A trapped particle with a non-parabolic dispersion

(a) A particle in three dimensions has the energy K + 9r², with ħ = 1 and K = 81p⁴ − 9p²/4, where p is the size of its momentum. Enclose its lowest level, written 9E₀.
(b) Enclose its lowest level with angular momentum ℓ = 2, written 9E₀. The rest is as in (a).

Bounds are rounded outwards (lower ones down, upper ones up). Gaps and percentages come from the rounded numbers as printed.

(a) In momentum space the trap acts as the kinetic energy and K as the potential. Renaming p as r and dividing by 9 gives H = −∇² + V. Here V = 9r⁴ − r²/4. The ground state has no node, so work among radial states. Here ∇²ψ = ψ″ + 2ψ′/r, with weight r².

For real W(r), integrating ‖ψ′ + Wψ‖² by parts gives H = A†A + U, with A = d/dr + W and U = V + div W − W², where div W = W′ + 2W/r (it is enough to treat ψ that vanish near r = 0). As A†A ≥ 0, E₀ ≥ inf U, and a number lies under U if the difference can be written with no negative term.

With W = ar, U = 9r⁴ − (a² + 1/4)r² + 3a, and inf U is largest near a = 2.97. For W = 3r,
  div W = 9 and W² = 9r²
  U = 9r⁴ − 37r²/4 + 9
  U − 33/5 = 9r⁴ − 37r²/4 + 12/5 = 9(r² − 37/72)² + 67/2880 ≥ 0
so E₀ ≥ 33/5 = 6.6.

With W = br² + ar, U = (9 − b²)r⁴ − 2abr³ − (a² + 1/4)r² + 4br + 3a, and inf U is largest near a = 2.44 and b = 1.07. For W = r² + 5r/2,
  div W = 4r + 15/2 and W² = r⁴ + 5r³ + 25r²/4
  U = 8r⁴ − 5r³ − 13r²/2 + 4r + 15/2
  U − 36/5 = 8r⁴ − 5r³ − 13r²/2 + 4r + 3/10 = r(r − 4/5)²(8r + 39/5) + (43/50)(r − 124/215)² + 749/53750 ≥ 0
so E₀ ≥ 36/5 = 7.2.

Upper bound. The mean energy of any trial state is at least E₀. The state ψ = e^(−ar²/2) has ⟨rⁿ⁺²⟩/⟨rⁿ⟩ = (n + 3)/(2a), and kinetic energy 3a/2. So ⟨H⟩ = 3a/2 + 135/(4a²) − 3/(8a), which has a minimum near a = 3.53, and a = 7/2 gives E₀ ≤ 21/4 + 135/49 − 3/28 = 387/49 < 7.898.

A more flexible state does better. Take ψ = (1 + 4r²/3)φ with φ = e^(−5r²/2), so that ψ′/φ = −20r³/3 − 7r/3. Averaging over the normalized φ², ⟨rⁿ⁺²⟩/⟨rⁿ⟩ = (n + 3)/10, so ⟨r²⟩ = 3/10, ⟨r⁴⟩ = 3/20, ⟨r⁶⟩ = 21/200 and ⟨r⁸⟩ = 189/2000. Then
  norm = ⟨16r⁴/9 + 8r²/3 + 1⟩ = 4/15 + 4/5 + 1 = 31/15
  kinetic = ⟨400r⁶/9 + 280r⁴/9 + 49r²/9⟩ = 14/3 + 14/3 + 49/30 = 329/30
  potential = ⟨16r⁸ + 212r⁶/9 + 25r⁴/3 − r²/4⟩ = 189/125 + 371/150 + 5/4 − 3/40 = 15481/3000
and E₀ ≤ (329/30 + 15481/3000)/(31/15) = 48381/6200 < 7.804.

So 7.200 ≤ E₀ ≤ 7.804, a gap of 7.7% of the zero-point energy (7.80). Numerically (uncertified) E₀ ≈ 7.7949. On the same scale the lower bounds 6.600 and 7.200 miss it by 15% and 7.6%, and the upper bounds 7.898 and 7.804 by 1.3% and 0.12%.

(b) Here V = 9r⁴ − r²/4. Writing ψ = r²Yf(r), with Y a spherical harmonic, makes f a radial function in 7 dimensions, with ∇²f = f″ + 6f′/r and weight r⁶.

For real W(r), integrating ‖f′ + Wf‖² by parts gives H = A†A + U, with A = d/dr + W and U = V + div W − W², where div W = W′ + 6W/r (it is enough to treat f that vanish near r = 0).

With W = ar, U = 9r⁴ − (a² + 1/4)r² + 7a, and inf U is largest near a = 3.96. For W = 4r,
  div W = 28 and W² = 16r²
  U = 9r⁴ − 65r²/4 + 28
  U − 165/8 = 9r⁴ − 65r²/4 + 59/8 = 9(r² − 65/72)² + 23/576 ≥ 0
so E₀ ≥ 165/8 = 20.625.

With W = br² + a, U = (9 − b²)r⁴ − (2ab + 1/4)r² + 8br − a² + 6a/r, and inf U is largest near a = 1.30 and b = 2.95. For W = 44r²/15 + 13/10,
  div W = 352r/15 + 39/(5r) and W² = 1936r⁴/225 + 572r²/75 + 169/100
  U = 89r⁴/225 − 2363r²/300 + 352r/15 − 169/100 + 39/(5r)
  r(U − 329/15) = 89r⁵/225 − 2363r³/300 + 352r²/15 − 7087r/300 + 39/5 = (r − 5/6)²[(r − 2)²(89r/225 + 1513/675) + 5449r/16875 + 7648/3375] + 277r³/33750 + 43r²/4860 ≥ 0
so E₀ ≥ 329/15 > 21.933.

Upper bound. The state f = e^(−ar²/2) has ⟨rⁿ⁺²⟩/⟨rⁿ⟩ = (n + 7)/(2a), and kinetic energy 7a/2. So ⟨H⟩ = 7a/2 + 567/(4a²) − 7/(8a), which has a minimum near a = 4.31, and a = 9/2 gives E₀ ≤ 63/4 + 7 − 7/36 = 203/9 < 22.556.

A more flexible state does better. Take f = (1 + 5r²/3)φ with φ = e^(−11r²/4), so that f′/φ = −55r³/6 − 13r/6. Averaging over the normalized φ², ⟨rⁿ⁺²⟩/⟨rⁿ⟩ = (n + 7)/11, so ⟨r²⟩ = 7/11, ⟨r⁴⟩ = 63/121, ⟨r⁶⟩ = 63/121 and ⟨r⁸⟩ = 819/1331. Then
  norm = ⟨25r⁴/9 + 10r²/3 + 1⟩ = 175/121 + 70/33 + 1 = 1658/363
  kinetic = ⟨3025r⁶/36 + 715r⁴/18 + 169r²/36⟩ = 175/4 + 455/22 + 1183/396 = 13349/198
  potential = ⟨25r⁸ + 1055r⁶/36 + 49r⁴/6 − r²/4⟩ = 20475/1331 + 7385/484 + 1029/242 − 7/44 = 92463/2662
and E₀ ≤ (13349/198 + 92463/2662)/(1658/363) < 22.366.

So 21.933 ≤ E₀ ≤ 22.366, a gap of 1.9% of the height above the bottom of the well (22.3). Numerically (uncertified) E₀ ≈ 22.3472. On the same scale the lower bounds 20.625 and 21.933 miss it by 7.7% and 1.9%, and the upper bounds 22.556 and 22.366 by 0.94% and 0.084%.